Effective mass along ∇x from the ground state's density, in a simple cubic lattice with space group P4̄3n

In the infinite continuum, H = −∇² + (∇²√ρ)/√ρ has ground state √ρ, where

ρ = 1 − 0.08 C₁ − 0.15 C₂ − 0.4 C₃
C₁ = cos(x + y) + cos(x − y) + cyclic
C₂ = cos 2x cos y − cos 2x cos z + cyclic
C₃ = sin 2x sin y sin z + cyclic

For small k along ∇x the lowest band is φ|k|². Bound φ = m/m*, which is also a mean-field condensate's superfluid fraction at this density. “+ cyclic” adds the two images, under x → y → z → x, of all the terms before it in its sum.

Bounds and percentage ranges are rounded outwards (lower limits down, upper ones up). Percentages come from the printed numbers.

For periodic u, the state √ρ exp(iκ(x + u)) has energy κ²J, where J = ⟨ρ|∇(x + u)|²⟩ is a mean over the cell. The best u is exact to order κ², so φ = min J. Subdividing the cell proves 0.08 ≤ ρ ≤ 1.77, so φ ≥ 0.08. By Cauchy–Schwarz, any conserved current also gives a lower bound. A uniform one gives φ ≥ 1/⟨1/ρ⟩ ≥ 0.83, and straight streamlines (Leggett) the mean of each line's harmonic mean, φ ≥ 0.87. At fixed x, ρ averages to 1, so no u(x) improves on φ ≤ 1.

Any u has a residual r = ∇·ρ∇(x + u), and correcting it would lower J by exactly ⟨r (−∇·ρ∇)⁻¹ r⟩. Replacing ρ there by its extremes puts the minimum between J − R/0.08 and J − R/1.77, where R = ⟨r (−∇²)⁻¹ r⟩. These 30 waves are needed, with −∇²f = tf:

wave | t | mean square
f₁ = sin x cos y + sin x cos z | 2 | 1/2
f₂ = sin 2x cos y − sin 2x cos z | 5 | 1/2
f₃ = sin x cos 2y − sin x cos 2z | 5 | 1/2
f₄ = cos 2x sin y sin z | 6 | 1/8
f₅ = cos x sin 2y sin z + cos x sin y sin 2z | 6 | 1/4
f₆ = sin 2y sin z − sin y sin 2z | 5 | 1/2
f₇ = sin 2x cos y cos z | 6 | 1/8
f₈ = sin x cos 2y cos z + sin x cos y cos 2z | 6 | 1/4
f₉ = sin 2x cos 2y + sin 2x cos 2z | 8 | 1/2
f₁₀ = cos 2x sin 2y sin z − cos 2x sin y sin 2z | 9 | 1/4
f₁₁ = sin 2x cos 2y cos z − sin 2x cos y cos 2z | 9 | 1/4
f₁₂ = sin 3x cos y + sin 3x cos z | 10 | 1/2
f₁₃ = sin x cos 3y + sin x cos 3z | 10 | 1/2
f₁₄ = cos x sin 3y sin z − cos x sin y sin 3z | 11 | 1/4
f₁₅ = cos 2x sin 2y sin 2z | 12 | 1/8
f₁₆ = sin 2x cos 2y cos 2z | 12 | 1/8
f₁₇ = sin 3x cos 2y − sin 3x cos 2z | 13 | 1/2
f₁₈ = cos 3x sin 2y sin z + cos 3x sin y sin 2z | 14 | 1/4
f₁₉ = sin 3x cos 2y cos z + sin 3x cos y cos 2z | 14 | 1/4
f₂₀ = sin 2x cos 3y cos z + sin 2x cos y cos 3z | 14 | 1/4
f₂₁ = sin x cos 3y cos 2z + sin x cos 2y cos 3z | 14 | 1/4
f₂₂ = sin 4x | 16 | 1/2
f₂₃ = cos 2x sin 3y sin 2z − cos 2x sin 2y sin 3z | 17 | 1/4
f₂₄ = sin 4x cos y cos z | 18 | 1/8
f₂₅ = sin 3x cos 3y + sin 3x cos 3z | 18 | 1/2
f₂₆ = cos 3x sin 3y sin z − cos 3x sin y sin 3z | 19 | 1/4
f₂₇ = sin 4x cos 2y + sin 4x cos 2z | 20 | 1/2
f₂₈ = cos 4x sin 2y sin z − cos 4x sin y sin 2z | 21 | 1/4
f₂₉ = sin 3x cos 3y cos 2z + sin 3x cos 2y cos 3z | 22 | 1/4
f₃₀ = sin 4x cos 2y cos 2z | 24 | 1/8

∇x·∇C₁ = −2 f₁, ∇x·∇C₂ = −2 f₂ + f₃ and ∇x·∇C₃ = 2 f₄ + f₅. So u = 0 has r = 0.16 f₁ + 0.3 f₂ − 0.15 f₃ − 0.8 f₄ − 0.4 f₅ and R = 0.16²×(1/2)/2 + 0.3²×(1/2)/5 + 0.15²×(1/2)/5 + 0.8²×(1/8)/6 + 0.4²×(1/4)/6 ≈ 0.03765, giving 0.529 ≤ φ ≤ 0.979, which gains nothing from below. Next vary u in f₂ and f₄.

−∇·(C₁∇f₂) = −4 f₂ + 2 f₃ + 6 f₁₁ + 4 f₁₇
−∇·(C₂∇f₂) = −(1/4) f₁ + 3 f₇ + (3/2) f₈ − 2 f₉ − (5/4) f₁₂ − (5/4) f₁₃ − 6 f₁₆ + (7/2) f₁₉ + (7/2) f₂₀ + 4 f₂₂ − 9 f₂₄ − (9/4) f₂₅ + (5/2) f₂₇
−∇·(C₃∇f₂) = (1/2) f₆ + (5/4) f₁₄ − (9/4) f₂₆ − (5/2) f₂₈
−∇·(C₁∇f₄) = (5/2) f₅ + 4 f₁₅ + (9/2) f₁₈
−∇·(C₂∇f₄) = (3/4) f₆ + (5/4) f₁₀ − (3/2) f₁₄ + (9/4) f₂₃ − (5/2) f₂₆ + (11/4) f₂₈
−∇·(C₃∇f₄) = −(1/8) f₁ + (3/8) f₈ + (5/8) f₁₂ + (5/8) f₁₃ − (7/8) f₁₉ − (7/8) f₂₁ + f₂₂ − (9/8) f₂₅ − (5/4) f₂₇ + (11/8) f₂₉ + (3/2) f₃₀

With coefficients c₂ and c₄, J = 1 − 0.3 c₂ + 0.2 c₄ + 2.66 c₂² + 0.75 c₄². Near its minimum, u = 0.06 f₂ − 0.13 f₄ has J ≈ 0.978 and
r = 0.16425 f₁ − 0.0192 f₂ − 0.1404 f₃ − 0.02 f₄ − 0.426 f₅ − 0.002625 f₆ + 0.027 f₇ − 0.006 f₈ − 0.018 f₉ − 0.024375 f₁₀ + 0.0288 f₁₁ − 0.04375 f₁₂ − 0.04375 f₁₃ + 0.05925 f₁₄ − 0.0416 f₁₅ − 0.054 f₁₆ + 0.0192 f₁₇ − 0.0468 f₁₈ + 0.077 f₁₉ + 0.0315 f₂₀ + 0.0455 f₂₁ − 0.016 f₂₂ − 0.043875 f₂₃ − 0.081 f₂₄ + 0.03825 f₂₅ − 0.00525 f₂₆ + 0.0875 f₂₇ − 0.113625 f₂₈ − 0.0715 f₂₉ − 0.078 f₃₀.
Then R ≈ 0.0175 (its largest parts being 43% from f₅, 39% from f₁ and 11% from f₃), so 0.75 ≤ φ ≤ 0.97. The best u has the symmetry of ∇x·∇ρ, and all such waves up to a cutoff give:

symmetrized waves in u | J ≤ | φ ≥ | φ ≤ | width/(1 − φ) | time
10 with t ≤ 6 | 0.962 | 0.933 | 0.961 | 67% | 1 ms
24 with t ≤ 13 | 0.961 | 0.939 | 0.960 | 51% | 1 ms
53 with t ≤ 21 | 0.9592 | 0.9539 | 0.9589 | 12% | 1 ms
117 with t ≤ 37 | 0.95858 | 0.95755 | 0.95854 | 2.4% | 2 ms
259 with t ≤ 62 | 0.95846 | 0.95829 | 0.95846 | 0.41% | 6 ms
465 with t ≤ 91 | 0.958439 | 0.958390 | 0.958437 | 0.11% | 13 ms

So 1.043365 ≤ m*/m ≤ 1.043417. The table's percentages take 1 − φ as 0.041563. Second order in ρ − 1 gives 1 − 0.03765, which is provably too high, by 9.4% to 9.6% of 1 − φ.

Changing the modulation gives:

ρ | second order | certified φ
1 − 0.04 C₁ − 0.075 C₂ − 0.2 C₃ | 0.9906 | [0.9903, 0.9904]
1 + 0.04 C₁ + 0.075 C₂ + 0.2 C₃ | 0.9906 | [0.9904, 0.9905]
1 − 0.15 C₂ − 0.4 C₃ | 0.9688 | [0.9669, 0.9670]
1 − 0.08 C₁ − 0.4 C₃ | 0.9736 | [0.9691, 0.9693]
1 − 0.08 C₁ − 0.15 C₂ | 0.9824 | [0.9826, 0.9827]